An SU(N) antiferromagnet on a graph of seven sites and eleven bonds

Each site has one of N colours A, B, …, and Pᵢⱼ swaps two sites. Enclose the lowest eigenvalue E₀ of
  (a) H = 4P₁₂ + 4P₂₃ + 4P₂₄ + P₂₅ + P₂₆ + P₂₇ + 4P₃₇ + 4P₄₇ + P₅₆ + P₅₇ + P₆₇, with N = 3
  (b) H = 4P₁₂ + P₂₃ + P₂₄ + 4P₂₅ + 4P₂₆ + 4P₂₇ + P₃₇ + P₄₇ + 3P₅₆ + 4P₅₇ + 4P₆₇, with N = 3
  (c) H = 2P₁₂ + 3P₂₃ + 3P₂₄ + 3P₂₅ + 3P₂₆ + 3P₂₇ + 2P₃₇ + 2P₄₇ + P₅₆ + 2P₅₇ + 2P₆₇, with N = 3
  (d) H = 3P₁₂ + 3P₂₃ + 3P₂₄ + 3P₂₅ + 4P₂₆ + 4P₂₇ + 4P₃₇ + 4P₄₇ + 2P₅₆ + 3P₅₇ + 4P₆₇, with N = 3

Bounds are rounded outwards (lower ones down, upper ones up). Percentages come from the rounded numbers as printed.

(a) Each swap is ±1, so E₀ ≥ −26. A group of sites is classified by Young diagrams of at most N rows, written by their row lengths. The sum of the swaps of a new site with the group equals the content of the new box, its column minus its row (Jucys and Murphy). Too few colours forbid the lowest contents. The swaps of two new sites with a group add up to their two contents minus their own swap, which must be 1 if their boxes share a row and −1 if they share a column. Split H into the left sides of
  3(P₂₃ + P₂₄ + P₃₇ + P₄₇) ≥ −6: adding 2 and 7 to {3, 4} gives at least 1 − 2 − 1 from (1, 1), −1 + 0 − 1 from (2)
  P₁₂ + P₂₃ + P₂₄ + P₂₅ + P₂₆ + P₂₇ ≥ −2: site 2's box has content at least 1 − N = −2
  P₃₇ + P₄₇ + P₅₇ + P₆₇ ≥ −2: site 7's box has content at least −2
  3P₁₂ + P₅₆ ≥ −4
The shared terms add up: 3 + 1 = 4 for P₁₂, P₂₃, P₂₄, P₃₇, P₄₇. So E₀ ≥ −14.

For an upper bound, take the antisymmetric states of colours ABC on sites 1, 2 and 3; BC on sites 4 and 7; AB on sites 5 and 6. A swap is −1 within a group, and between groups its mean is the chance that the two colours agree. So ⟨H⟩ = 4·(−1) + 4·(−1) + 4·(1/3) + 1/3 + 1/3 + 1/3 + 4·(1/3) + 4·(−1) − 1 + 1/4 + 1/4 = −53/6 ≤ −8.8333.

Hence −14 ≤ E₀ ≤ −8.8333, a gap of 30% of the trial energy's depth below the spectrum's mean (at 26/3). Numerically (uncertified) E₀ ≈ −12.1951, so the upper bound has 65% of the slack.

(b) Each swap is ±1, so E₀ ≥ −31. All the swaps within a group add up to the sum of its contents. Split H into the left sides of
  P₁₂ + P₂₃ + P₂₄ + P₂₅ + P₂₆ + P₂₇ ≥ −2: site 2's box has content at least −2
  P₃₇ + P₄₇ + P₅₇ + P₆₇ ≥ −2: site 7's box has content at least −2
  3(P₂₅ + P₂₆ + P₂₇ + P₅₆ + P₅₇ + P₆₇) ≥ −6: the narrowest diagram has contents 0, −1, −2, 1
  3P₁₂ ≥ −3
Here 3 + 1 = 4 for P₁₂; 1 + 3 = 4 for P₂₅, P₂₆, P₂₇, P₅₇, P₆₇. So E₀ ≥ −13.

For an upper bound, take the antisymmetric states of colours ABC on sites 1, 2 and 3; C on site 4; ABC on sites 5, 6 and 7. So ⟨H⟩ = 4·(−1) − 1 + 1/3 + 4·(1/3) + 4·(1/3) + 4·(1/3) + 1/3 + 1/3 + 3·(−1) + 4·(−1) + 4·(−1) = −11.

Hence −13 ≤ E₀ ≤ −11, a gap of 9.4% of the trial energy's depth below the spectrum's mean (at 31/3). Numerically E₀ ≈ −11.6021, so the lower bound has 70% of the slack.

(c) Each swap is ±1, so E₀ ≥ −26. Split H into the left sides of
  P₂₃ + P₂₄ + P₃₇ + P₄₇ ≥ −2: adding 2 and 7 to {3, 4} gives at least 1 − 2 − 1 from (1, 1), −1 + 0 − 1 from (2)
  2(P₁₂ + P₂₃ + P₂₄ + P₂₅ + P₂₆ + P₂₇) ≥ −4: site 2's box has content at least −2
  P₃₇ + P₄₇ + P₅₇ + P₆₇ ≥ −2: site 7's box has content at least −2
  P₂₅ + P₂₆ + P₂₇ + P₅₆ + P₅₇ + P₆₇ ≥ −2: the narrowest diagram has contents 0, −1, −2, 1
Here 1 + 2 = 3 for P₂₃, P₂₄; 1 + 1 = 2 for P₃₇, P₄₇, P₅₇, P₆₇; 2 + 1 = 3 for P₂₅, P₂₆, P₂₇. So E₀ ≥ −10.

For an upper bound, take the antisymmetric states of colours A on site 1; ABC on sites 2, 3 and 4; ABC on sites 5, 6 and 7. So ⟨H⟩ = 2·(1/3) + 3·(−1) + 3·(−1) + 3·(1/3) + 3·(1/3) + 3·(1/3) + 2·(1/3) + 2·(1/3) − 1 + 2·(−1) + 2·(−1) = −6.

Hence −10 ≤ E₀ ≤ −6, a gap of 27% of the trial energy's depth below the spectrum's mean (at 26/3). Numerically E₀ ≈ −7.7720, so the lower bound has 56% of the slack.

(d) Each swap is ±1, so E₀ ≥ −37. Split H into the left sides of
  P₂₃ + P₂₄ + P₂₆ + P₃₇ + P₄₇ + P₆₇ ≥ −3: adding 2 and 7 to {3, 4, 6} gives at least 1 + 2 − 1 from (1, 1, 1), 0 − 2 − 1 from (2, 1), −1 + 0 − 1 from (3)
  2(P₁₂ + P₂₃ + P₂₄ + P₂₅ + P₂₆ + P₂₇) ≥ −4: site 2's box has content at least −2
  P₃₇ + P₄₇ + P₅₇ ≥ −2: site 7's box has content at least −2
  P₃₇ + P₄₇ + P₆₇ ≥ −2: site 7's box has content at least −2
  P₂₇ + P₃₇ + P₄₇ + P₅₇ + P₆₇ ≥ −2: site 7's box has content at least −2
  P₂₅ + P₂₆ + P₂₇ + P₅₆ + P₅₇ + P₆₇ ≥ −2: the narrowest diagram has contents 0, −1, −2, 1
  P₁₂ + P₅₆ ≥ −2
Here 1 + 2 = 3 for P₁₂, P₂₃, P₂₄; 1 + 1 = 2 for P₅₆; 1 + 2 + 1 = 4 for P₂₆; 1 + 1 + 1 + 1 = 4 for P₃₇, P₄₇, P₆₇; 2 + 1 = 3 for P₂₅; 2 + 1 + 1 = 4 for P₂₇; 1 + 1 + 1 = 3 for P₅₇. So E₀ ≥ −17.

For an upper bound, take the antisymmetric states of colours A on site 1; ABC on sites 2, 5 and 6; ABC on sites 3, 4 and 7. So ⟨H⟩ = 3·(1/3) + 3·(1/3) + 3·(1/3) + 3·(−1) + 4·(−1) + 4·(1/3) + 4·(−1) + 4·(−1) + 2·(−1) + 3·(1/3) + 4·(1/3) = −31/3 ≤ −10.3333.

Hence −17 ≤ E₀ ≤ −10.3333, a gap of 29% of the trial energy's depth below the spectrum's mean (at 37/3). Numerically E₀ ≈ −12.2970, so the lower bound has 71% of the slack.